Raising a lower bound with T1 and T2 operators, a few at a time: 6 electrons in 5 orbitals of acrylamide with its C2–C3 bond stretched to 1.95 Å

Acrylamide (C₃H₅NO, SMILES C=CC(N)=O, with its heavy atoms numbered from the left), with its C2–C3 bond stretched from 1.49 to 1.95 Å. Bond lengths in Å: C3–O 1.21. We keep 6 electrons in 5 localized RHF/6-31G orbitals, and freeze the other 32. Filled in the mean field: 1 = π(C3–O), 2 = p(N), 3 = σ(C2–C3). Empty: 4 = σ*(C2–C3), 5 = π*(C3–O).

Let a_p and b_p remove an up and a down electron from orbital p, and E_pq = a_p†a_q + b_p†b_q. Then H = Σ h_pq E_pq + ½ Σ (pq|rs) (E_pq E_rs − δ_qr E_ps) is defined by these rounded integrals, with h_pq = h_qp and (pq|rs) = (qp|rs) = (rs|pq). Any others are set to zero. That can drop small repulsion integrals, apart from their mean field, which we add to h. With that and the rounding, this H is only a model of the active space. Energies are in millihartree.
h11 = −2257, h22 = −2143, h33 = −2324, h44 = −1809, h55 = −2032, h12 = −108, h15 = −116, h25 = −86, h34 = 283
(11|11) = 612, (11|22) = 265, (11|33) = 311, (11|44) = 328, (11|55) = 487, (22|22) = 599, (22|33) = 274, (22|44) = 273, (22|55) = 367, (33|33) = 575, (33|44) = 543, (33|55) = 399, (44|44) = 556, (44|55) = 404, (55|55) = 532
(12|12) = 10, (13|13) = 9, (14|14) = 8, (15|15) = 135, (23|23) = 3, (24|24) = 3, (25|25) = 63, (34|34) = 156, (35|35) = 28, (45|45) = 24
(11|12) = −15, (11|15) = −112, (11|25) = 66, (11|34) = −78, (22|15) = 52, (22|25) = −97, (22|34) = −57, (33|12) = 25, (33|15) = 74, (33|25) = 46, (33|34) = −24, (44|12) = 22, (44|15) = 60, (44|25) = 46, (44|34) = −4, (55|12) = 16, (55|15) = 26, (55|25) = 51, (55|34) = −117
(12|15) = 33, (12|25) = 10, (12|34) = −11, (13|14) = −7, (13|23) = 5, (13|24) = −4, (13|35) = 15, (13|45) = −13, (14|23) = −4, (14|24) = 3, (14|35) = −12, (14|45) = 10, (15|34) = −33, (23|24) = −2, (23|35) = 9, (23|45) = −7, (24|35) = −6, (24|45) = 6, (25|34) = −21, (35|45) = −24

E₀ is the lowest energy of this finite-basis H for 6 electrons with total spin 0. ⟨H⟩ is linear in the moments γ_pq = ⟨E_pq⟩ and Γ(pq|rs) = ⟨E_pq E_rs⟩ − δ_qr γ_ps, the spin-free one- and two-electron reduced density matrices (RDMs). As H is real, we can take the state to be real, with γ_pq = γ_qp and Γ(pq|rs) = Γ(rs|pq) = Γ(qp|sr). Minimizing ⟨H⟩ over all values of the moments that meet a chosen set of necessary conditions is a semidefinite program, and gives a lower bound (the variational 2-RDM method, or bootstrap).

Our operators are the excitations E_pq, the triplet excitations M_pq = √6 b_p†a_q, the singlet pairs S_pq = b_q a_p + b_p a_q, the triplet pairs T_pq = √6 a_q a_p, the hole pairs S† and T†, and c_p = √2 a_p and c†. The square roots only clear fractions. Averaging a state over all directions of its spin leaves γ and Γ unchanged, so we always do so, for trial states too. Then γ and Γ determine the averages of our operators' products, through ⟨a_p†a_q⟩ = γ_pq/2, ⟨a_p†b_r†b_s a_q⟩ = [2Γ(pq|rs) + Γ(ps|rq)]/6 and ⟨a_p†a_r†a_s a_q⟩ = [Γ(pq|rs) − Γ(ps|rq)]/6, and the same with a and b exchanged.

The N-representability conditions that we impose are:
- Sum rules, two for the number of electrons and one for the total spin: Σ γ_pp = 6, Σ_r Γ(pq|rr) = 5γ_pq and Σ_r Γ(pr|rq) = −γ_pq.
- The square O†O has ⟨O†O⟩ ≥ 0 for every real combination O of the operators in a chosen basis, so that their moment matrix ⟨A†B⟩ is positive semidefinite. It has a block for each type of operator, and the constant 1 counts as type E. Complete blocks give the P (S, T), Q (S†, T†) and G (E, M) conditions.

For a cubic operator O, the three-body terms cancel in the anticommutator {O†, O} = O†O + OO†, which we take as its square. So ⟨{O†, O}⟩ ≥ 0 is one more condition on the same moments (Erdahl). Cubic operators in the basis get blocks of their own, with entries ⟨{A†, B}⟩. The blocks Ec and Ma hold the products E_pq c_r (spin 1/2) and M_pq a_r (spin 3/2), and if complete they give the T2 condition. Sc and Ta hold S_pq c_r (spin 1/2) and T_pq a_r (spin 3/2), and give T1. Not all are independent, as S_pq c_r + S_qr c_p + S_rp c_q = 0. As in the T2′ condition, block Ec can also take linear operators L′ and L″, through ⟨(O + L′)†(O + L′) + (O + L″)(O + L″)†⟩ ≥ 0. We still write this as ⟨{O†, O}⟩, counting L′ and L″ among O's terms and marking them, as in c1′ and c1″.

This H is small enough to diagonalize, so we do that first. To make a trial state, we take the main kets of the exact lowest state, and optimize and round their amplitudes. This trial state, which we don't normalize, gives an upper bound. In its kets, pq creates the singlet pair a_p†b_q† + a_q†b_p†, and pp creates a_p†b_p†.
ψ = 1000|11 22 33⟩ − 144|22 33 55⟩ − 140|11 22 44⟩ − 50|11 33 55⟩ + 39|15 22 33⟩ − 22|13 22 45⟩ + 22|22 44 55⟩ − 18|11 22 55⟩ + 15|11 25 34⟩ − 13|12 33 55⟩ + 11|11 22 34⟩ + 7|11 24 35⟩ + 7|11 44 55⟩ + 7|15 22 34⟩ − 7|15 22 44⟩ − 7|22 34 55⟩ + 6|11 25 33⟩ − 4|11 34 55⟩ + 3|12 33 44⟩ − 3|12 34 55⟩
Its energy is U ≈ −8354.811, and its correlation energy, counted from its first ket, is 49. The orbitals hold 1.95, 1.99, 1.96, 0.04 and 0.05 electrons, each rounded separately. By the gap we mean U minus the lower bound, and by a gain or loss a rise or fall of the lower bound. We also use E₀ to judge our progress and decide when to stop.

We start with every linear and quadratic operator in the basis. The bound is then −8356.915.

At each step we look for single operators or small groups that would rule out the current minimizer, and shortlist them, mainly by cheap estimates that use ψ. We try each candidate by solving again, and keep the one that raises the bound most per operator. Those that we show or work through are picked afterwards: the winner, and a sample that favours large gains and violations. Choices are made before rounding, and ties or very near ties are broken arbitrarily. Gains, losses and computed bounds follow from the rounded gaps, so a very small gain or loss shows as zero. Moments, matrix entries, weights and other diagnostics are each rounded from unrounded values, so they can disagree in the last digits, or show as zero when small. Numbers are computed in floating point unless they are called proved. Proved bounds are rounded outwards, and the windows between them come from the printed numbers, as do percentages. By the minimizer we mean the optimal moments, taken near their analytic centre if they aren't unique.

The dual solution is a certificate: it writes ⟨H⟩ as the bound plus nonnegative terms, such as weighted squares. A term's slack is its value in ψ, so the slacks add up to the gap and show where the bound, or ψ, falls short. In a tight certificate, an operator's square can therefore have a large weight only if the operator nearly annihilates ψ. A certificate's split into squares isn't unique, so squares that we quote in different places can come from different splits. If a square averages to −v at the minimizer, forcing it up to zero should raise the bound by about kv²/2, where k is its stiffness. A new operator often gains more than that, since it allows other squares too. One extra solve gives the stiffness of every square: 1/k = gᵀ(∇²Φ)⁻¹g, where g is the gradient of that average with respect to the independent moments, and Φ = −μ Σ log det is the interior-point solver's barrier, summed over the blocks and scalar inequalities, at the central path's point with μ = gap/200.

Step 1. The gap is 2.104. We try 22 candidates, and show 6.
Terms with most slack, taking at most one from each block: the square of E23 − 0.99 E54 + 0.92 E13 − 0.47 E31 + … with weight 29 has 0.6; the square of M33 − 0.54 M15 + 0.35 M11 − 0.35 M55 + … with weight 46 has 0.34; the square of T15† + 0.34 T25† − 0.21 T34† + … with weight 62 has 0.16.
add | lowest eigenvector of the enlarged matrix | eigenvalue −v | eigenvector's square in ψ | k | kv²/2 | gain
E13c3, E53c4, E54c3 | 0.7 E54c3 − 0.6 E53c4 − 0.4 E13c3 | −0.012 | 0.0035 | 9000 | 0.65 | 0.575
E13c4, E14c3, E54c4 | 0.8 E13c4 − 0.5 E14c3 − 0.4 E54c4 | −0.010 | 0.0036 | 10000 | 0.50 | 0.473
M13a5, M33a4 | M33a4 + 0.2 M13a5 | −0.0088 | 0.0013 | 14000 | 0.54 | 0.409
S13c4, S14c3, S33c5 | 0.8 S13c4 − 0.5 S14c3 − 0.2 S33c5 | −0.011 | 0.0026 | 5900 | 0.36 | 0.344
S13c4, S33c5, S45c3 | 0.9 S13c4 − 0.4 S45c3 − 0.2 S33c5 | −0.0094 | 0.0026 | 12000 | 0.53 | 0.501
S35c4, S44c1, S45c3 | 0.8 S45c3 − 0.6 S35c4 − 0.2 S44c1 | −0.013 | 0.0025 | 5100 | 0.43 | 0.518
We keep M13a5 and M33a4.

Step 2. The gap is 1.695. We try 31 candidates, and show 9.
(a) For A = M33a4, B = M13a5 and C = M21a3,
⟨{A†, A}⟩ = 3γ33 − 3Γ(33|33) − Γ(33|44) − 2Γ(34|43) = 0.00619
⟨{A†, B}⟩ = −2Γ(13|45) − Γ(15|43) = −0.0370, ⟨{B†, B}⟩ = 3γ11 − 2Γ(11|33) − 2Γ(11|55) − Γ(13|31) − Γ(15|51) + Γ(33|55) − Γ(35|53) = 0.221
⟨{A†, C}⟩ = Γ(12|34) + 2Γ(14|32) = −0.0046, ⟨{B†, C}⟩ = 3Γ(12|15) = 0.005, ⟨{C†, C}⟩ = 3γ22 − 2Γ(11|22) + Γ(11|33) − Γ(12|21) − Γ(13|31) − 2Γ(22|33) − Γ(23|32) = 0.031
So O = A + 0.16B + 0.1C has ⟨{O†, O}⟩ = −0.00044, against 0.0010 in ψ.
Adding M21a3 would give the enlarged matrix the lowest eigenvalue −0.00042, whose eigenvector's square has stiffness 170000, which suggests a gain of 0.015. It gains 0.022.
(b) The minimizer has Γ(13|13) = 0.009 (0.005 in ψ; coefficient 9 in ⟨H⟩, counting every term with this moment). For A = M31a5, B = M33a4 and C = M13a5,
⟨{A†, A}⟩ = 3γ33 − 2Γ(11|33) + Γ(11|55) − Γ(13|31) − Γ(15|51) − 2Γ(33|55) − Γ(35|53) = 0.000
⟨{A†, B}⟩ = Γ(13|54) − Γ(14|53) = 0.0001, ⟨{B†, B}⟩ = 3γ33 − 3Γ(33|33) − Γ(33|44) − 2Γ(34|43) = 0.006
⟨{A†, C}⟩ = −3Γ(13|13) = −0.026, ⟨{B†, C}⟩ = −2Γ(13|45) − Γ(15|43) = −0.037, ⟨{C†, C}⟩ = 3γ11 − 2Γ(11|33) − 2Γ(11|55) − Γ(13|31) − Γ(15|51) + Γ(33|55) − Γ(35|53) = 0.22
So O = A + 0.7B + 0.2C has ⟨{O†, O}⟩ = −0.0089, against 0.0035 in ψ.
Adding M31a5 would give eigenvalue −0.0056 and stiffness 7600, so we expect 0.12. It gains 0.221.
Gains from other candidates: E13c3, E53c4 and E54c3 → 0.202; M22a4 → 0.084; M43a4 → 0.007; M43a4 and M51a4 → 0.131; S15c4 and S33c4 → 0.335; S33c4 → 0.093; S33c4 and S55c4 → 0.378.
We keep M31a5, which takes two electrons from π(C3–O) and π*(C3–O) and puts one into σ(C2–C3). Since M31a5 puts an electron into the nearly full σ(C2–C3), and its adjoint puts an electron into the nearly full π(C3–O), both nearly annihilate ψ, and its square averages to only 0.0036 there. The new certificate has M31a5 in the square of M33a4 + 0.47 M31a5 + 0.2 M13a5, with weight 79.

Step 3. The gap is 1.474. We try 30 candidates, and show 10.
Terms with most slack: the square of E34 + 0.58 E44 + 0.55 E33 − 0.93 + … with weight 208 has 0.29; the square of M33a4 + 0.47 M31a5 + 0.2 M13a5 with weight 79 has 0.13.
The off-diagonal moments that lower the minimizer's energy most, relative to ψ, are Γ(34|55) = 0.011 (0.007 in ψ; coefficient −234 in ⟨H⟩), Γ(34|34) = −0.280 (−0.274 in ψ; coefficient 156 in ⟨H⟩), Γ(35|35) = −0.055 (−0.034 in ψ; coefficient 28 in ⟨H⟩) and Γ(15|34) = 0.076 (0.069 in ψ; coefficient −66 in ⟨H⟩).
The minimizer has Γ(13|45) = 0.0289 (0.0261 in ψ; coefficient −26 in ⟨H⟩). For A = M33a4, B = M22a4 and C = M13a5,
⟨{A†, A}⟩ = 3γ33 − 3Γ(33|33) − Γ(33|44) − 2Γ(34|43) = 0.0073
⟨{A†, B}⟩ = −Γ(22|33) − 2Γ(23|32) = −0.0041, ⟨{B†, B}⟩ = 3γ22 − 3Γ(22|22) − Γ(22|44) − 2Γ(24|42) = 0.0065
⟨{A†, C}⟩ = −2Γ(13|45) − Γ(15|43) = −0.0379, ⟨{B†, C}⟩ = 0, ⟨{C†, C}⟩ = 3γ11 − 2Γ(11|33) − 2Γ(11|55) − Γ(13|31) − Γ(15|51) + Γ(33|55) − Γ(35|53) = 0.221
So O = A + 0.5B + 0.2C has ⟨{O†, O}⟩ = −0.0015, against 0.0011 in ψ.
Adding M22a4 would give eigenvalue −0.0017 and stiffness 47000, so we expect 0.068. It gains 0.098.
Other candidates:
add | eigenvector | −v | in ψ | k | kv²/2 | gain
E53c4 | E53c4 | −0.00028 | 0.0025 | 16000 | 0.001 | 0.000
M13a4 | M13a4 | −0.0019 | 0.0022 | 13000 | 0.023 | 0.023
M43a4 | M43a4 + 0.2 M33a4 + 0.1 M31a5 + 0.06 M13a5 | −0.00036 | 0.0056 | 6000 | <0.001 | 0.001
M51a3 | 0.8 M31a5 + 0.6 M33a4 − 0.03 M51a3 + … | −0.0018 | 0.0026 | 9200 | 0.015 | 0.060
M52a3 | 0.9 M33a4 + 0.4 M31a5 + 0.2 M13a5 − 0.012 M52a3 | −0.00080 | 0.00088 | 250000 | 0.080 | 0.067
M54a5 | 0.9 M33a4 + 0.4 M31a5 + 0.2 M54a5 + 0.2 M13a5 | −0.00035 | 0.0012 | 110000 | 0.007 | 0.018
S15c4, S33c4 | 0.9 S33c4 − 0.3 S15c4 | −0.0078 | 0.00094 | 9100 | 0.28 | 0.211
S33c4 | S33c4 | −0.0043 | 0.0026 | 9200 | 0.085 | 0.065
S33c4, S55c4 | S33c4 + 0.03 S55c4 | −0.011 | 0.0010 | 5400 | 0.33 | 0.273
We keep S33c4 and S55c4. To see why S33c4 and S55c4 go together, note that (S33c4)†|11 22 55⟩ = (S55c4)†|11 22 33⟩. These kets have amplitudes −18 and 1000 in ψ, so they cancel in the adjoint of S33c4 + 0.018 S55c4. Its square averages to 0.00014 in ψ, against 0.0026 for S33c4 alone. The new certificate has S55c4 in the square of S33c4 + 0.02 S55c4, with weight 52, and its cross terms with S55c4 supply 8.2 of the coefficient 28 of Γ(35|35) in ⟨H⟩.

Step 4. The gap is 1.201. We try 48 candidates, and show 12.
(a) The minimizer has Γ(33|44) = 0.0058 (0.0037 in ψ) and Γ(23|45) = 0.011 (0.007 in ψ; coefficient −14 in ⟨H⟩). For A = M33a4, B = M13a5 and C = M23a5,
⟨{A†, A}⟩ = 3γ33 − 3Γ(33|33) − Γ(33|44) − 2Γ(34|43) = 0.0064
⟨{A†, B}⟩ = −2Γ(13|45) − Γ(15|43) = −0.0376, ⟨{B†, B}⟩ = 3γ11 − 2Γ(11|33) − 2Γ(11|55) − Γ(13|31) − Γ(15|51) + Γ(33|55) − Γ(35|53) = 0.228
⟨{A†, C}⟩ = −2Γ(23|45) − Γ(25|43) = −0.014, ⟨{B†, C}⟩ = 3γ12 − 2Γ(12|33) − 2Γ(12|55) − Γ(13|32) − Γ(15|52) = −0.018, ⟨{C†, C}⟩ = 3γ22 − 2Γ(22|33) − 2Γ(22|55) − Γ(23|32) − Γ(25|52) + Γ(33|55) − Γ(35|53) = 0.13
So O = A + 0.2B + 0.1C has ⟨{O†, O}⟩ = −0.0017, against 0.00082 in ψ.
Adding M23a5 would give eigenvalue −0.0023 and stiffness 82000, so we expect 0.22. It gains 0.204.
(b) For A = M33a4, B = M22a4 and C = M13a5,
⟨{A†, A}⟩ = 3γ33 − 3Γ(33|33) − Γ(33|44) − 2Γ(34|43) = 0.0064
⟨{A†, B}⟩ = −Γ(22|33) − 2Γ(23|32) = −0.0052, ⟨{B†, B}⟩ = 3γ22 − 3Γ(22|22) − Γ(22|44) − 2Γ(24|42) = 0.007
⟨{A†, C}⟩ = −2Γ(13|45) − Γ(15|43) = −0.038, ⟨{B†, C}⟩ = 0, ⟨{C†, C}⟩ = 3γ11 − 2Γ(11|33) − 2Γ(11|55) − Γ(13|31) − Γ(15|51) + Γ(33|55) − Γ(35|53) = 0.23
So O = A + 0.6B + 0.2C has ⟨{O†, O}⟩ = −0.0033, against 0.0013 in ψ.
Adding M22a4 would give eigenvalue −0.0027 and stiffness 39000, so we expect 0.14. It gains 0.143.
(c) The minimizer has Γ(44|55) = 0.014 (0.006 in ψ). For A = E53c4,
⟨{A†, A}⟩ = 2γ55 + Γ(33|44) + 2Γ(35|53) − Γ(44|55) = −0.0013
So O = A has ⟨{O†, O}⟩ = −0.0013, against 0.0025 in ψ.
Adding E53c4 would give eigenvalue −0.0013 and stiffness 11000, so we expect 0.009. It gains 0.009.
Gains from other candidates: M14a5, M53a5 and M54a5 → 0.118; M14a5 and M54a5 → 0.076; M21a3 → 0.031; M52a3 → 0.138; M53a5 and M54a5 → 0.112; M54a5 → 0.068; S14c2 → 0.011; S24c1 → 0.011; S35c1 → 0.019.
We keep M23a5, which takes two electrons from σ(C2–C3) and π*(C3–O) and puts one into p(N). Since M23a5 puts an electron into the nearly full p(N), and its adjoint puts an electron into the nearly full σ(C2–C3), both nearly annihilate ψ, and its square averages to only 0.13 there. The new certificate has M23a5 in the square of M33a4 + 0.23 M31a5 + 0.2 M13a5 + 0.1 M23a5, with weight 114, and its cross terms with M23a5 supply −22 of the coefficient −42 of Γ(25|43) in ⟨H⟩.

Step 5. The gap is 0.997. We try 45 candidates, and show 8.
Terms with most slack: the square of E34 + 0.34 E44 + 0.31 E33 − 0.44 + … with weight 257 has 0.27; the square of T15† − 0.72 T34† + 0.32 T25† + … with weight 43 has 0.09; the square of M33a4 + 0.23 M31a5 + 0.2 M13a5 + 0.1 M23a5 with weight 114 has 0.07.
Off the diagonal, the energy is lowered most by Γ(34|55) = 0.010 (0.007 in ψ; coefficient −234 in ⟨H⟩), Γ(25|34) = 0.057 (0.044 in ψ; coefficient −42 in ⟨H⟩) and Γ(15|34) = 0.075 (0.069 in ψ; coefficient −66 in ⟨H⟩).
The minimizer has γ44 = 0.0453 (0.0422 in ψ). For A = S33c4, B = S35c1 and C = S55c4,
⟨{A†, A}⟩ = 8 − 8γ33 − 4γ44 + 4Γ(33|33) + 4Γ(33|44) = 0.00318
⟨{A†, B}⟩ = 2Γ(14|53) = −0.00019, ⟨{B†, B}⟩ = 4 − 2γ11 − 2γ33 − 2γ55 + Γ(11|33) + Γ(11|55) + 2Γ(33|55) + 2Γ(35|53) = 0.011
⟨{A†, C}⟩ = 4Γ(35|35) = −0.1558, ⟨{B†, C}⟩ = 2Γ(14|35) = 0.072, ⟨{C†, C}⟩ = 8 − 4γ44 − 8γ55 + 4Γ(44|55) + 4Γ(55|55) = 7.64
So O = A − 0.1B + 0.02C has ⟨{O†, O}⟩ = −0.00014, against 0.00028 in ψ.
Adding S35c1 would give eigenvalue −0.00016 and stiffness 270000, so we expect 0.003. It gains 0.008.
Other candidates:
add | eigenvector | −v | in ψ | k | kv²/2 | gain
M32a5 | 0.8 M33a4 + 0.4 M31a5 + 0.3 M32a5 + 0.2 M13a5 + … | −0.0010 | 0.0016 | 15000 | 0.008 | 0.043
M52a4, M53a5, M54a5 | 0.6 M54a5 + 0.6 M53a5 + 0.4 M33a4 + 0.3 M31a5 + … | −0.0062 | 0.0025 | 4300 | 0.083 | 0.065
M53a5 | 0.9 M33a4 + 0.3 M31a5 + 0.3 M53a5 + 0.1 M13a5 + … | −0.00092 | 0.0016 | 22000 | 0.009 | 0.024
M53a5, M54a5 | 0.6 M54a5 + 0.5 M53a5 + 0.5 M33a4 + 0.3 M31a5 + … | −0.0048 | 0.0024 | 4700 | 0.054 | 0.045
S12c4 | S33c4 − 0.1 S12c4 + … | −0.0016 | 0.00088 | 11000 | 0.014 | 0.030
S15c3 | S33c4 + 0.1 S15c3 + … | −0.00024 | 0.00040 | 160000 | 0.005 | 0.011
S22c4 | S33c4 − 0.03 S22c4 + … | −0.00011 | 0.00031 | 230000 | 0.001 | 0.004
We keep M32a5, which takes two electrons from p(N) and π*(C3–O) and puts one into σ(C2–C3).

Step 6. The gap is 0.954. We try 45 candidates, and show 9.
Slack in each block or other part of the certificate, leaving out any that rounds to zero: E 0.55, M 0.06, S 0.07, S† 0.08, T† 0.08, Ma 0.10, Sc 0.01.
The minimizer has Γ(34|55) = 0.010 (0.007 in ψ; coefficient −234 in ⟨H⟩) and Γ(44|55) = 0.016 (0.006 in ψ). For A = M33a4, B = M54a5, C = M53a5 and D = M52a4,
⟨{A†, A}⟩ = 3γ33 − 3Γ(33|33) − Γ(33|44) − 2Γ(34|43) = 0.008
⟨{A†, B}⟩ = Γ(33|55) + 2Γ(35|53) = −0.0043, ⟨{B†, B}⟩ = 3γ55 − Γ(44|55) − 2Γ(45|54) − 3Γ(55|55) = 0.009
⟨{A†, C}⟩ = −Γ(34|55) − 2Γ(35|54) = −0.0100, ⟨{B†, C}⟩ = −Γ(34|55) − 2Γ(35|54) = −0.0100, ⟨{C†, C}⟩ = 3γ55 − Γ(33|55) − 2Γ(35|53) − 3Γ(55|55) = 0.021
⟨{A†, D}⟩ = −2Γ(23|35) − Γ(25|33) = 0.000, ⟨{B†, D}⟩ = Γ(24|45) − Γ(25|44) + 3Γ(25|55) = 0.006, ⟨{C†, D}⟩ = Γ(23|45) − Γ(25|43) = 0.019, ⟨{D†, D}⟩ = 3γ55 + Γ(22|44) − 2Γ(22|55) − Γ(24|42) − Γ(25|52) − 2Γ(44|55) − Γ(45|54) = 0.12
So O = A + B + 0.9C − 0.2D has ⟨{O†, O}⟩ = −0.015, against 0.0072 in ψ.
Adding M52a4, M53a5 and M54a5 would give eigenvalue −0.0070 and stiffness 4300, so we expect 0.11. They gain 0.082, and separately they gain 0.000, 0.027 and 0.016.
Other candidates:
add | eigenvector | −v | in ψ | k | kv²/2 | gain
M11a3 | 0.9 M33a4 + 0.3 M31a5 + 0.3 M11a3 + 0.1 M13a5 + … | −0.00021 | 0.00080 | 29000 | 0.001 | 0.002
M31a2 | 0.9 M33a4 + 0.3 M31a5 + 0.2 M13a5 + 0.04 M31a2 + … | −0.00013 | 0.0010 | 480000 | 0.004 | 0.010
M52a3 | M33a4 + 0.2 M13a5 + 0.2 M31a5 − 0.011 M52a3 + … | −0.00057 | 0.00053 | 280000 | 0.045 | 0.057
M53a5, M54a5 | 0.6 M54a5 + 0.5 M53a5 + 0.5 M33a4 + 0.3 M31a5 + … | −0.0054 | 0.0024 | 4500 | 0.066 | 0.055
M54a5 | 0.9 M33a4 + 0.3 M31a5 + 0.3 M54a5 + 0.2 M13a5 + … | −0.00058 | 0.0011 | 34000 | 0.006 | 0.016
S15c4, S44c3 | 0.7 S33c4 − 0.6 S44c3 − 0.4 S15c4 + … | −0.0019 | 0.00077 | 12000 | 0.022 | 0.029
S25c3 | S33c4 + 0.03 S25c3 + … | −0.00010 | 0.00025 | 480000 | 0.002 | 0.005
S44c3 | S33c4 − 0.3 S44c3 + … | −0.00030 | 0.00035 | 51000 | 0.002 | 0.006
We keep M52a3, which takes two electrons from p(N) and σ(C2–C3) and puts one into π*(C3–O). The new certificate has M52a3 in the square of M33a4 + 0.23 M31a5 + 0.2 M13a5 − 0.009 M52a3 + …, with weight 120, and its cross terms with M52a3 supply −4.3 of the coefficient −12 of Γ(24|35) in ⟨H⟩.

Step 7. The gap is 0.897. We try 46 candidates, and show 9.
(a) The minimizer has Γ(34|55) = 0.0100 (0.0067 in ψ; coefficient −234 in ⟨H⟩) and Γ(44|55) = 0.016 (0.006 in ψ). For A = M33a4, B = M54a5, C = M53a5 and D = M52a4,
⟨{A†, A}⟩ = 3γ33 − 3Γ(33|33) − Γ(33|44) − 2Γ(34|43) = 0.008
⟨{A†, B}⟩ = Γ(33|55) + 2Γ(35|53) = −0.0041, ⟨{B†, B}⟩ = 3γ55 − Γ(44|55) − 2Γ(45|54) − 3Γ(55|55) = 0.009
⟨{A†, C}⟩ = −Γ(34|55) − 2Γ(35|54) = −0.0101, ⟨{B†, C}⟩ = −Γ(34|55) − 2Γ(35|54) = −0.0101, ⟨{C†, C}⟩ = 3γ55 − Γ(33|55) − 2Γ(35|53) − 3Γ(55|55) = 0.022
⟨{A†, D}⟩ = −2Γ(23|35) − Γ(25|33) = 0, ⟨{B†, D}⟩ = Γ(24|45) − Γ(25|44) + 3Γ(25|55) = 0.006, ⟨{C†, D}⟩ = Γ(23|45) − Γ(25|43) = 0.018, ⟨{D†, D}⟩ = 3γ55 + Γ(22|44) − 2Γ(22|55) − Γ(24|42) − Γ(25|52) − 2Γ(44|55) − Γ(45|54) = 0.12
So O = A + B + 0.9C − 0.2D has ⟨{O†, O}⟩ = −0.014, against 0.0072 in ψ.
Adding M52a4, M53a5 and M54a5 would give eigenvalue −0.0069 and stiffness 4400, so we expect 0.10. They gain 0.103, and separately they gain 0.000, 0.018 and 0.009.
(b) For A = M22a3, B = M33a4 and C = M13a5,
⟨{A†, A}⟩ = 3γ22 − 3Γ(22|22) − Γ(22|33) − 2Γ(23|32) = 0.0011
⟨{A†, B}⟩ = Γ(22|34) + 2Γ(23|42) = −0.00174, ⟨{B†, B}⟩ = 3γ33 − 3Γ(33|33) − Γ(33|44) − 2Γ(34|43) = 0.0080
⟨{A†, C}⟩ = 2Γ(12|25) + Γ(15|22) = −0.0008, ⟨{B†, C}⟩ = −2Γ(13|45) − Γ(15|43) = −0.0382, ⟨{C†, C}⟩ = 3γ11 − 2Γ(11|33) − 2Γ(11|55) − Γ(13|31) − Γ(15|51) + Γ(33|55) − Γ(35|53) = 0.221
So O = A + 0.9B + 0.16C has ⟨{O†, O}⟩ = −0.0012, against 0.0021 in ψ.
Adding M22a3 would give eigenvalue −0.0016 and stiffness 10000, so we expect 0.013. It gains 0.021.
Gains from other candidates: M22a4 → 0.014; M41a2 → 0.001; M53a5 and M54a5 → 0.046; S12c4 → 0.023; S15c3 → 0.013; S15c4 and S44c3 → 0.021; S35c1 → 0.011.
We keep M52a4, M53a5 and M54a5.

Step 8. The gap is 0.794. We try 40 candidates, and show 9.
add | eigenvector | −v | in ψ | k | kv²/2 | gain
M11a4 | 0.7 M11a4 − 0.6 M33a4 − 0.3 M54a5 − 0.3 M13a5 + … | −0.0026 | 0.0019 | 4200 | 0.014 | 0.014
M11a4, M14a5 | 0.8 M11a4 − 0.4 M33a4 − 0.3 M13a5 + 0.2 M54a5 + … | −0.0045 | 0.0014 | 2800 | 0.028 | 0.065
M11a4, M14a5, M41a5 | 0.8 M11a4 − 0.4 M33a4 + 0.3 M54a5 − 0.3 M41a5 + … | −0.0053 | 0.0023 | 1800 | 0.025 | 0.083
M12a4 | 0.8 M33a4 − 0.4 M53a5 − 0.4 M54a5 − 0.2 M12a4 + … | −0.00041 | 0.0015 | 220000 | 0.018 | 0.024
M14a5 | 0.9 M54a5 + 0.3 M53a5 + 0.2 M31a5 − 0.03 M14a5 + … | −0.0011 | 0.00057 | 59000 | 0.036 | 0.043
M41a5 | 0.6 M33a4 + 0.5 M53a5 + 0.4 M54a5 + 0.2 M41a5 + … | −0.00019 | 0.0013 | 43000 | 0.001 | 0.005
S12c4 | S33c4 − 0.1 S12c4 + … | −0.0014 | 0.00075 | 13000 | 0.013 | 0.029
S14c2 | S33c4 + 0.07 S14c2 + … | −0.00035 | 0.00028 | 180000 | 0.011 | 0.016
S24c1 | S33c4 + 0.07 S24c1 + … | −0.00036 | 0.00031 | 160000 | 0.010 | 0.016
We keep M14a5, which takes two electrons from σ*(C2–C3) and π*(C3–O) and puts one into π(C3–O). Note that (M54a5)†|15 22 33⟩ = (M14a5)†|11 22 33⟩. These kets have amplitudes 39 and 1000 in ψ, so they cancel in the adjoint of M54a5 − 0.039 M14a5. Its square averages to 0.0017 in ψ, against 0.010 for M54a5 alone. The new certificate has M14a5 in the square of M54a5 + 0.48 M53a5 − 0.44 M33a4 − 0.025 M14a5 + …, with weight 44.

Step 9. The gap is 0.751. We try 40 candidates, and show 6.
Gains from some candidates: M11a3 and M11a4 → 0.049; M11a3, M11a4 and M41a5 → 0.071; M11a4 → 0.022; M11a4 and M41a5 → 0.040; M12a4 → 0.031; S12c4 → 0.030.
A larger group can help where its members can't. So when progress is slow, we may also add many of a block's operators at once, and repeatedly drop those that the certificate needs least. Of the groups along the way that are small enough for one step (never over 14) and keep over 15% of the gain that the pruning starts with, we take the one that gains most per operator. Blocks that are hardly violated or lack fewer than four operators are left out. A dash means that the operators added gain too little to be worth pruning, or that pruning left no such group. In block Ec the pruning starts from only 64 of the missing operators.
block | lowest eigenvalue if complete | missing operators | gain from all | group left by pruning | its gain | per operator
Ec | −0.011 | 135 | 0.700 | E11c5, E15c1, E15c5, E22c1, E31c4, E33c5, E34c1, E35c3, E43c5, E52c1, E54c3, E55c1, c1′, c1″ | 0.069 | 0.0049
Ma | −0.0088 | 40 | 0.569 | M13a4, M24a5, M34a5, M43a4, M51a3, M51a4, M53a4 | 0.322 | 0.046
Sc | −0.010 | 48 | 0.457 | S11c2, S11c5, S14c3, S22c1, S22c5, S33c1, S55c1 | 0.146 | 0.021
We keep M13a4, M24a5, M34a5, M43a4, M51a3, M51a4 and M53a4.

Step 10. The gap is 0.429. We try 47 candidates, and show 8.
add | eigenvector | −v | in ψ | k | kv²/2 | gain
M11a4 | 0.7 M11a4 + 0.6 M43a4 − 0.3 M33a4 + 0.2 M51a4 + … | −0.0020 | 0.00072 | 5900 | 0.012 | 0.022
M12a4 | 0.9 M33a4 − 0.4 M53a5 − 0.3 M43a4 − 0.09 M12a4 + … | −0.00015 | 0.00019 | 410000 | 0.005 | 0.009
M22a4 | 0.7 M43a4 − 0.5 M22a4 − 0.4 M33a4 + 0.2 M31a5 + … | −0.0012 | 0.00040 | 16000 | 0.012 | 0.022
M41a5 | 0.7 M54a5 − 0.5 M31a5 − 0.3 M41a5 − 0.2 M32a5 + … | −0.0017 | 0.0015 | 9000 | 0.013 | 0.018
M42a5 | 0.8 M54a5 − 0.5 M31a5 − 0.3 M32a5 − 0.1 M42a5 + … | −0.0011 | 0.0014 | 11000 | 0.007 | 0.019
S12c4 | S33c4 − 0.07 S12c4 + … | −0.00039 | 0.000073 | 40000 | 0.003 | 0.004
S15c3, S44c3 | 0.9 S44c3 + 0.4 S33c4 + 0.3 S15c3 + … | −0.00044 | 0.0035 | 5900 | 0.001 | 0.002
S24c1 | S33c4 + 0.04 S24c1 + … | −0.00010 | 0.00012 | 72000 | <0.001 | 0.001
We keep M11a4, which takes two electrons from π(C3–O) and σ*(C2–C3) and puts one into π(C3–O).

Step 11. The gap is 0.407. We try 46 candidates, and show 9.
Terms with most slack: the square of E34 − 0.15 E15 + 0.15 E43 + 0.18 + … with weight 323 has 0.14; the square of S55 − 0.41 S34 + 0.36 S44 + 0.14 S11 + … with weight 23 has 0.05.
add | eigenvector | −v | in ψ | k | kv²/2 | gain
M12a3 | 0.9 M33a4 − 0.3 M43a4 + 0.1 M13a5 − 0.04 M12a3 + … | −0.00017 | 0.00023 | 150000 | 0.002 | 0.005
M12a4 | 0.7 M11a4 − 0.5 M33a4 + 0.3 M12a4 − 0.3 M13a5 + … | −0.00067 | 0.00046 | 19000 | 0.004 | 0.013
M12a4, M21a4, M41a5 | 0.5 M54a5 + 0.4 M12a4 + 0.4 M11a4 − 0.3 M41a5 + … | −0.0028 | 0.0021 | 6200 | 0.024 | 0.062
M32a4, M43a5, M44a5 | 0.7 M44a5 − 0.7 M53a4 − 0.09 M43a5 + 0.06 M13a4 + … | −0.0022 | 0.00067 | 16000 | 0.039 | 0.031
M41a2 | 0.6 M54a5 + 0.5 M33a4 − 0.4 M43a4 − 0.01 M41a2 + … | −0.00013 | 0.00015 | 91000 | 0.001 | 0.003
M41a5 | 0.7 M54a5 + 0.4 M11a4 − 0.4 M31a5 − 0.3 M41a5 + … | −0.0018 | 0.0018 | 6000 | 0.010 | 0.016
M42a5 | 0.7 M54a5 − 0.5 M31a5 − 0.4 M32a5 − 0.1 M42a5 + … | −0.0010 | 0.0014 | 11000 | 0.006 | 0.018
M44a5 | 0.8 M53a4 − 0.5 M44a5 + 0.06 M13a4 + … | −0.0010 | 0.00039 | 23000 | 0.012 | 0.017
S12c4 | S33c4 − 0.07 S12c4 + … | −0.00043 | 0.000091 | 37000 | 0.003 | 0.004
We keep M12a4, M21a4 and M41a5.

Step 12. The gap is 0.345. We try 58 candidates, and show 7.
Gains from some candidates: M12a3 and M21a3 → 0.021; M23a4, M43a5 and M44a5 → 0.025; M42a4 → 0.009; M43a5 and M44a5 → 0.013; M44a5 → 0.007; S12c4 → 0.009; S33c5, S35c4 and S44c1 → 0.009.
We again add many operators at once and prune them. In block Ec the pruning starts from only 64 of the missing operators.
block | lowest eigenvalue if complete | missing operators | gain from all | group left by pruning | its gain | per operator
Ec | −0.0050 | 135 | 0.295 | – | – | –
Ma | −0.0031 | 29 | 0.163 | M11a3, M12a5, M21a3, M21a5, M23a4, M31a4, M32a4, M33a5, M41a3, M41a4, M42a3, M42a4, M43a5, M44a5 | 0.137 | 0.010
Sc | −0.0036 | 48 | 0.116 | S11c2, S33c2, S33c5, S34c5, S44c1, S44c2, S55c2 | 0.047 | 0.0067
We keep M12a3 and M21a3.

Step 13. The gap is 0.324. We try 40 candidates, and show 7.
Slack by part: E 0.129, M 0.025, S 0.023, S† 0.042, T† 0.021, Ma 0.080, Sc 0.004.
add | eigenvector | −v | in ψ | k | kv²/2 | gain
M11a3 | 0.5 M43a4 − 0.5 M53a5 − 0.4 M11a3 + 0.2 M33a4 + … | −0.000053 | 0.00019 | 170000 | <0.001 | 0.001
M31a4 | 0.7 M13a4 − 0.7 M53a4 + 0.06 M31a4 + … | −0.00026 | 0.00072 | 100000 | 0.003 | 0.006
M41a2 | 0.8 M31a5 − 0.3 M54a5 − 0.3 M11a4 + 0.019 M41a2 + … | −0.00059 | 0.00047 | 26000 | 0.005 | 0.014
M42a4 | M53a4 − 0.2 M13a4 + 0.1 M42a4 + … | −0.00020 | 0.00026 | 260000 | 0.005 | 0.011
S12c4 | S33c4 − 0.08 S12c4 + … | −0.00050 | 0.00012 | 66000 | 0.008 | 0.013
S15c3 | S33c4 + 0.04 S15c3 + … | −0.000045 | 0.00016 | 380000 | <0.001 | 0.002
S15c4 | S33c4 − 0.08 S15c4 + … | −0.000041 | 0.00019 | 320000 | <0.001 | 0.001
We keep M41a2, which takes two electrons from π(C3–O) and p(N) and puts one into σ*(C2–C3). Note that M31a5|11 25 34⟩ = −M41a2|11 22 33⟩. These kets have amplitudes 15 and 1000 in ψ, so they cancel in M31a5 + 0.015 M41a2. Its square averages to 0.0023 in ψ, against 0.0036 for M31a5 alone.

Step 14. The gap is 0.310. We try 41 candidates, and show 7.
add | eigenvector | −v | in ψ | k | kv²/2 | gain
M12a5, M21a5, M33a5, M43a5, M44a5 | 0.7 M44a5 − 0.5 M53a4 − 0.4 M21a5 − 0.3 M13a4 + … | −0.0014 | 0.00048 | 12000 | 0.012 | 0.046
M12a5, M21a5, M43a5, M44a5 | 0.8 M44a5 − 0.5 M53a4 − 0.3 M21a5 − 0.1 M13a4 + … | −0.0013 | 0.00029 | 14000 | 0.012 | 0.035
M41a4 | M53a4 − 0.1 M13a4 + 0.1 M41a4 + … | −0.00014 | 0.00025 | 450000 | 0.004 | 0.008
M41a4, M44a5 | 0.9 M53a4 − 0.4 M44a5 + 0.2 M41a4 + 0.1 M13a4 + … | −0.00046 | 0.00030 | 19000 | 0.002 | 0.010
M43a5, M44a5 | 0.7 M53a4 − 0.7 M44a5 + 0.1 M13a4 + 0.07 M43a5 + … | −0.00081 | 0.00055 | 9700 | 0.003 | 0.004
S12c4 | S33c4 − 0.07 S12c4 + … | −0.00038 | 0.000070 | 86000 | 0.006 | 0.008
S33c5, S34c2, S34c5, S35c4 | 0.9 S35c4 − 0.4 S34c5 + 0.1 S34c2 + 0.08 S33c5 | −0.00050 | 0.00058 | 55000 | 0.007 | 0.007
We keep M12a5, M21a5, M33a5, M43a5 and M44a5.

In tables, O combines the new operators, and perhaps some already in the basis, so that its square has a negative average at the minimizer.

Steps 15 to 19, showing only what we keep:
step | gap | add | O | ⟨{O†, O}⟩ | in ψ | gain
15 | 0.264 | M41a4 | M53a4 − 0.3 M13a4 − 0.2 M33a5 + 0.2 M41a4 − 0.04 M43a5 + 0.017 M34a5 | −0.00014 | 0.00027 | 0.014
16 | 0.250 | M42a4 | M53a4 + 0.25 M41a4 − 0.1 M33a5 + 0.1 M42a4 − 0.04 M43a5 + 0.014 M34a5 | −0.00010 | 0.00012 | 0.015
17 | 0.235 | M32a4 | M44a5 − 0.4 M13a4 − 0.2 M21a5 − 0.08 M43a5 − 0.07 M12a5 + 0.05 M32a4 | −0.00013 | 0.00029 | 0.012
18 | 0.223 | M31a4 | (no short one found with round coefficients and a sizeable violation) | – | – | 0.005
19 | 0.218 | M42a5 | (no short one found with round coefficients and a sizeable violation) | – | – | 0.004

Step 20. The gap is 0.214. We try 20 candidates, and show 6.
Terms with most slack: the square of E34 − 0.35 E15 − 0.27 E25 + 0.45 + … with weight 191 has 0.07; the square of S33† − 0.35 S11† − 0.33 S12† − 0.26 S22† + … with weight 108 has 0.028.
Gains from some candidates: M22a3 → 0.001; M23a4 → 0.004; M41a3, M42a3 and M51a5 → 0.010; M42a3 → 0.004; M52a5 → 0.001; S33c5, S35c4 and S44c1 → 0.000.
We again add many operators at once and prune them. In block Ec the pruning starts from only 64 of the missing operators.
block | lowest eigenvalue if complete | missing operators | gain from all | group left by pruning | its gain | per operator
Ec | −0.0034 | 135 | 0.165 | – | – | –
Ma | −0.00058 | 16 | 0.032 | M11a5, M23a4, M41a3, M42a3, M51a2, M51a5 | 0.025 | 0.0042
Sc | −0.0012 | 48 | 0.021 | S11c2, S22c1, S33c1, S33c2, S33c5, S34c1, S34c5, S44c1, S44c2, S44c5, S55c2 | 0.013 | 0.0012
We keep M11a5, M23a4, M41a3, M42a3, M51a2 and M51a5.

Steps 21 and 22, showing only what we keep:
step | gap | add | O | ⟨{O†, O}⟩ | in ψ | gain
21 | 0.189 | M21a2 | (no short one found with round coefficients and a sizeable violation) | – | – | 0.003
22 | 0.186 | M11a2 | (no short one found with round coefficients and a sizeable violation) | – | – | 0.003

At steps 5, 18 and 21 we also tried adding many operators at once and pruning them, but got no better small group. With 44 operators added, the bound is −8354.994 and the gap is 0.183. We stop here, after trying two more steps and undoing them, because they gain little per operator. The first one's best candidate, M32a3, would gain only 0.000. Adding many operators at once and pruning them gives no better small group.

To judge what completing one block would gain, we can add up kv²/2 over the negative eigenvectors that it would have at the last minimizer:
block | lowest eigenvalue | Σ kv²/2 | gain
Ec | −0.0031 | 0.14 | 0.134
Ma | −0.000024 | <0.001 | 0.001
Sc | −0.00038 | 0.003 | 0.005
Ta | 0 | 0 | 0.000
Completing every cubic block would leave a gap of 0.049.

A cheaper search takes the candidate with the highest score per operator at each step, without trying the others. Let −v be the lowest eigenvalue that the candidate's block would have at the minimizer, and s the average in ψ of that eigenvector's square. To offset the factors √6, we divide the violations in blocks Ma and Ta by 1.5 before comparing them. From the same start, each score picks up to 19 operators, and stops sooner if it finds no candidate that fits. These are its picks, and the gap after each:
By the violation v: S35c4, S44c1 and S45c3 → 1.586; S22c1 and S55c1 → 1.358; S33c1 → 1.192; S34c1 → 1.163; S11c2 → 1.072; S44c2 and S55c2 → 0.841; S14c3 → 0.740; S33c2 → 0.702; S33c5 → 0.619; S24c3 → 0.607; S15c4, S33c4 and S44c3 → 0.557; S12c5 → 0.520; S15c2 → 0.505.
By the relative violation v/(v + s): S35c4 → 2.040; S44c1 → 1.894; S45c3 → 1.586; M53a4 → 1.533; M34a5 → 1.175; M44a5 → 1.165; M31a3 → 1.126; S44c2 → 0.996; M42a4 → 0.979; S24c3 → 0.951; M32a3 → 0.930; M51a5 → 0.874; M13a4 → 0.859; M11a5 → 0.851; M31a4 → 0.776; M51a2 → 0.736; M21a5 → 0.707; M23a4 → 0.659; M11a2 → 0.618.
By their product v²/(v + s): S35c4, S44c1 and S45c3 → 1.586; S22c1 and S55c1 → 1.358; S33c1 → 1.192; S11c2, S44c2 and S55c2 → 0.885; S34c2 → 0.842; S15c4 and S33c4 → 0.800; S55c4 → 0.727; S13c4, S14c3 and S33c5 → 0.616; S33c2 → 0.579; S44c3 → 0.557; S24c3 → 0.548.
By the estimate kv²/2, capped at gap × v/(v + s): M13a5, M31a5 and M33a4 → 1.474; S33c4 and S55c4 → 1.201; M23a5 → 0.997; M52a4, M53a5 and M54a5 → 0.932; M52a3 → 0.880; M14a5 → 0.831; M12a4 → 0.782; M21a4 and M41a5 → 0.713; M24a5 → 0.675; M22a4 → 0.583; M43a4 → 0.530; M43a5 and M53a4 → 0.502.
The search above, which also added many operators at once and pruned them, left 0.429 after 19 operators.

The sum-of-squares certificate for the conditions that we chose, rounded to rational numbers and verified in exact arithmetic, proves E₀ ≥ −8354.994. These are some of its main squares:
weight | operator | slack
118 | M11a5 + 0.4 M44a5 + 0.24 M51a5 + 0.16 M31a4 + … | 0.006
89 | M33a4 + 0.64 M11a4 − 0.43 M54a5 + 0.27 M53a5 + … | 0.007
69 | M54a5 − 0.11 M31a5 + 0.08 M11a4 − 0.07 M13a5 + … | 0.005
61 | M44a5 − 0.35 M12a5 − 0.28 M33a5 + 0.27 M32a4 + … | 0.010
48 | M11a4 + 0.29 M53a5 + 0.29 M43a4 − 0.22 M13a5 + … | 0.003
39 | M53a4 + 0.56 M33a5 + 0.52 M12a5 − 0.43 M21a2 + … | 0.010

With the trial state, we have proved −8354.994 ≤ E₀ ≤ −8354.810, a window of 0.184, or 0.38% of ψ's correlation energy. Our earlier diagonalization gave E₀ ≈ −8354.841, so the lower bound is off by 0.153 and the upper by 0.031.